Bottom of the lowest band, from local energies, in a simple cubic lattice with space group Pm3̄n

A particle in the infinite continuum has H = −∇² + V, where

V = 3 C₁
C₁ = cos 2x cos y − cos 2x cos z + cyclic

Lengths are in units of a/2π and energies of (2πħ/a)²/2m, for a cube of side a. Reciprocal vectors G = (h, j, l) have integer entries, and |G|² = h² + j² + l². Bound the least energy E₀, which is measured from V's mean. “+ cyclic” adds the two images, under x → y → z → x, of all the terms before it in its sum.

Bounds are rounded outwards (lower ones down, upper ones up). Percentages come from the printed numbers.

Term by term V ≥ −(3×6) = −18, and subdividing the cell proves V ≥ v = −12.1. To improve on E₀ ≥ −12.1, write H = (∇ + ∇S)†·(∇ + ∇S) + ε, with S real and periodic. Here ε = V + ∇²S − |∇S|² is the local energy of exp(−S). The first term is nonnegative and annihilates exp(−S), so min ε ≤ E₀ ≤ max ε (Barta).

Build S from C₁. Each symmetrized wave C below has −∇²C = tC, so its coefficient in ∇Cᵢ·∇Cⱼ is that in CᵢCⱼ times (tᵢ + tⱼ − t)/2.

wave | t | size at most
C₁ | 5 | 6
C₂ = cos(x + y) + cos(x − y) + cyclic | 2 | 6
C₃ = cos 2x + cos 2y + cos 2z | 4 | 3
C₄ = cos 2x cos y cos z + cyclic | 6 | 3
C₅ = cos(2x + 2y) + cos(2x − 2y) + cyclic | 8 | 6
C₆ = cos 3x cos y + cos 3x cos z + cyclic | 10 | 6
C₇ = cos 2x cos 2y cos 2z | 12 | 1
C₈ = cos 3x cos 2y cos z + cos 3x cos y cos 2z + cyclic | 14 | 6
C₉ = cos 4x + cos 4y + cos 4z | 16 | 3
C₁₀ = cos 4x cos y cos z + cyclic | 18 | 3
C₁₁ = cos(3x + 3y) + cos(3x − 3y) + cyclic | 18 | 6
C₁₂ = cos 4x cos 2y + cos 4x cos 2z + cyclic | 20 | 6

C₁² = 3/2 − (3/4) C₂ + (1/2) C₃ + 2 C₄ − (1/2) C₅ − (1/2) C₆ − 3 C₇ + C₈ + (1/2) C₉ − C₁₀ − (1/4) C₁₁ + (1/4) C₁₂, so |∇C₁|² = 15/2 − 3 C₂ + (3/2) C₃ + 4 C₄ − (1/2) C₅ + 3 C₇ − 2 C₈ − (3/2) C₉ + 4 C₁₀ + C₁₁ − (5/4) C₁₂

For S = s₁C₁, ε has mean −7.5 s₁², and its terms include C₁ times 3 − 5 s₁.

The coefficient 0.6 would make ∇²S cancel V. Tuned for a term-by-term estimate, S = 0.17 C₁ gives
ε = −0.21675 + 2.15 C₁ + 0.0867 C₂ − 0.04335 C₃ − 0.1156 C₄ + 0.01445 C₅ − 0.0867 C₇ + 0.0578 C₈ + 0.04335 C₉ − 0.1156 C₁₀ − 0.0289 C₁₁ + 0.036125 C₁₂.
The waves add up to at most 15.285 in size, so E₀ ≥ −15.51, which is no better than v.

Tuned for the true minimum, S = 0.34 C₁ gives
ε = −0.867 + 1.3 C₁ + 0.3468 C₂ − 0.1734 C₃ − 0.4624 C₄ + 0.0578 C₅ − 0.3468 C₇ + 0.2312 C₈ + 0.1734 C₉ − 0.4624 C₁₀ − 0.1156 C₁₁ + 0.1445 C₁₂.
At (0, π, π/2), ε ≈ −5.20, and subdivision proves −5.59 ≤ ε ≤ 5.3 everywhere.

Since min ε is concave in S, it can be maximized numerically, and then proved by subdivision. The listed waves join S in order of their terms' sizes in the last ε above. The shortfall is measured from the upper end of −3.695 ≤ E₀ ≤ −3.694, which Ritz's method and a Schur complement give in 737 fully symmetric functions (the ground state is positive, so it has that symmetry).

waves in S | rounded coefficient of C₁ | E₀ ≥ | relative shortfall | time
C₁ | 0.34 | −5.59 | 51% | 0.2 s
+ C₂, C₄ | 0.34 | −4.75 | 29% | 1.2 s
+ C₈, C₁₀, C₁₂ | 0.45 | −4.32 | 17% | 0.6 s
+ C₃, C₅, C₆, C₇, C₉, C₁₁ | 0.43 | −4.09 | 11% | 0.7 s

Add one wave to C₁ and optimize again, for six of the eleven others. C₂ with a rounded coefficient of 0.31 gives E₀ ≥ −4.87 (removing 38% of the shortfall), C₄ with −0.077 gives −5.48 (5.8%), C₈ with 0.047 gives −5.28 (16%), C₁₀ with −0.048 gives −5.06 (28%), C₁₁ with −0.0086 gives −5.37 (12%) and C₁₂ with 0.026 gives −5.09 (26%).

Second-order perturbation theory gives −3²×(3/2)/5 ≈ −2.700, which is provably too high, by about 27% of |E₀|.